Two bosons and an impurity in a one-dimensional trap

Two identical bosons A of mass 1 and an atom B of mass 2 move on a continuous line, each in a harmonic trap with ħ = ω = 1. Pairs repel by gδ(x − x′), with g(AA) = 3 and g(AB) = 10. E is the third level of odd parity of the internal motion, without the centre of mass's ½.

Bounds are rounded outwards (lower ones down, upper ones up). Gaps come from the printed numbers.

In mass-scaled coordinates this is a plane oscillator, where a pair of reduced mass μ makes a δ line of strength γ = g√μ: 3√(1/2) = 2.1213 for AA and 10√(2/3) = 8.1650 for AB. Each ordering fills a wedge of angle φ, with cos²φ = (1/2) × (2/3)/1² = 1/3 (54.736°) for AAB and cos²φ = (2/3) × (2/3)/2² = 1/9 (70.529°) for ABA. Free levels are 2, 4, 4, 6, 6, 6, 8, 8, …, and hard cores on all three pairs give 3 + 180°/54.736° in AAB, so 4 ≤ E ≤ 6.289.

In the free states with (3, 0) and (1, 2) quanta along and across AA, √π V = 2.1213 × [[1, 0], [0, 1/2]] + 2 × 8.1650 × [[7/27, −0.0642], [−0.0642, 11/18]] ≈ [[6.355, −1.048], [−1.048, 11.040]], with eigenvalues 6.131 and 11.264, so first order estimates 4 + 11.264/√π = 10.355, beyond even the hard-core value.

Weinstein weakens each line by letting it act on only n Hermite modes. With G their free resolvent, each negative eigenvalue of 1/γ + G(ε) is a level lifted above ε. Take ε = 4.93 and the mode x exp(−x²/2), which leaves 3.43 for the motion across. On one line G = Γ(−1.465)/2Γ(−0.965) = −0.0419. Between lines whose directions differ by θ, √π G = Σⱼ C(2j, j) 4⁻ʲ cos²ʲ⁻¹θ (cos²θ − 2j sin²θ)/(2j + 2 − ε):
AA and AB, θ = 54.736°: √(1/3) × [−1/2.93 + (1/2)/0.93 − (7/24)/1.07 − (55/432)/3.07 − (175/3456)/5.07 + …], so the whole series gives G = −0.0429
AB and the other AB, θ = 180° − 70.529°: −√(1/9) × [−1/2.93 + (5/6)/0.93 − (31/216)/1.07 − (235/11664)/3.07 − 0.00263/5.07 + …], so G = −0.0778.
On AA and the normalized sum of the AB modes (whose coupling to AA gains √2), 1/γ + G = [[0.4714 − 0.0419, −0.0607], [−0.0607, 0.1225 − 0.0419 − 0.0778]], with eigenvalues −0.0057 and 0.438. Of three free levels under 4.93, two can stay, so E ≥ 4.93. At 4.98, [[0.460, −0.077], [−0.077, 0.042]] lifts zero of three, too few.

Rayleigh–Ritz with polynomials in each wedge's polar coordinates gives upper bounds. Gaps are relative to the shift from 4, about 1.83.
n | trial functions | lower | upper | gap | time
1 | hard cores | 4.93 | 6.29 | 74% | 80 ms
2 | hard cores | 5.77 | 6.29 | 28% | 90 ms
4 | 40 | 5.8322 | 5.8352 | 0.16% | 0.10 s
8 | 84 | 5.8323722 | 5.8323735 | 7.1×10⁻⁵% | 0.18 s
16 | 180 | 5.83237337 | 5.83237343 | 3.3×10⁻⁶% | 0.27 s
So 5.83237337 ≤ E ≤ 5.83237343. Eight modes give 5.644 without AA (whose trial ⟨V⟩ is 0.037) and 4.599 without AB (whose trial ⟨V⟩ is 0.277).

The same methods enclose the other low levels of this symmetry.
level | free | bounds (lower at n = 8) | all cores hard
lowest | 2 | [3.434845, 3.434931] | 1 + 180°/54.736° ≈ 4.289 in AAB
second | 4 | [5.34026, 5.34062] | 1 + 360°/70.529° ≈ 6.104 in ABA
fourth | 6 | [6.565557, 6.565561] | 1 + 360°/54.736° ≈ 7.577 in AAB
fifth | 6 | [7.26842, 7.26938] | 3 + 360°/70.529° ≈ 8.104 in ABA
sixth | 6 | [7.796492, 7.796503] | 5 + 180°/54.736° ≈ 8.289 in AAB

Scaling all couplings:
g(AA), g(AB) | lower at n = 16 | upper
0.3, 1 | 4.5381069 | 4.5381070
1.5, 5 | 5.5142108 | 5.5142109
6, 20 | 5.9785856 | 5.9785858
30, 100 | 6.155844 | 6.155871